Closed walks for free fermions on an infinite chain with third-neighbour bonds

Each site has one fermion mode, and the number of particles is free. H is the sum of h over all shifts of the site numbers. Enclose the ground-state energy per site, e₀, for
  h = (−2c₁†c₂ + c₁†c₄ + h.c.) + c₁†c₁

Bounds, including intermediate ones, are rounded outwards (lower ones down, upper ones up). Percentages come from the rounded numbers as printed.

Let T be the one-particle matrix, with traces per cell. Filling its negative levels gives e₀ = (tr T − S)/2, with S = tr |T|. S is bounded through the traces of powers of T, which are sums over closed walks. Here tr T = 1. Applied to each site's unit vector, T, T² and T³ give the nonzero amplitudes (with × marking repeats)
  site 1: {−2 ×2, 1 ×3}, {−4 ×4, 1 ×2, 2 ×2, 11}, {−30 ×2, −12 ×2, −6 ×2, 1 ×2, 3 ×2, 6 ×2, 22 ×2, 31}
Their squared norms add up to tr T² = 11, tr T⁴ = 195 and tr T⁶ = 4181. By Hölder's inequality, √((tr T²)³/tr T⁴) ≤ S ≤ √(n tr T²) for n sites. That is √(11³/195) ≤ S ≤ √(1·11), or 2.6125 ≤ S ≤ 3.3167.

By the rows' sums of absolute values, every level has a size x between 0 and 7. Sum over the levels a polynomial that is nonnegative there, and whose only odd power is x:
  (x − 3)²(7 − x)(x + 13) = −x⁴ + 118x² − 600x + 819, so S ≤ (−195 + 118·11 + 819)/600 = 961/300 ≤ 3.2034
  (x² − 7x + 11)²(x² + 14x + 60) = x⁶ − 65x⁴ + 2225x² − 7546x + 7260, so S ≤ (4181 − 65·195 + 2225·11 + 7260)/7546 ≤ 3.0800
Finally, e₀ = (1 − S)/2.

Hence −1.0400 ≤ e₀ ≤ −0.8062, a gap of 18% of the upper bound's depth below the spectrum's mean (at 1/2). A grid of wavevectors gives −1.001 (uncertified).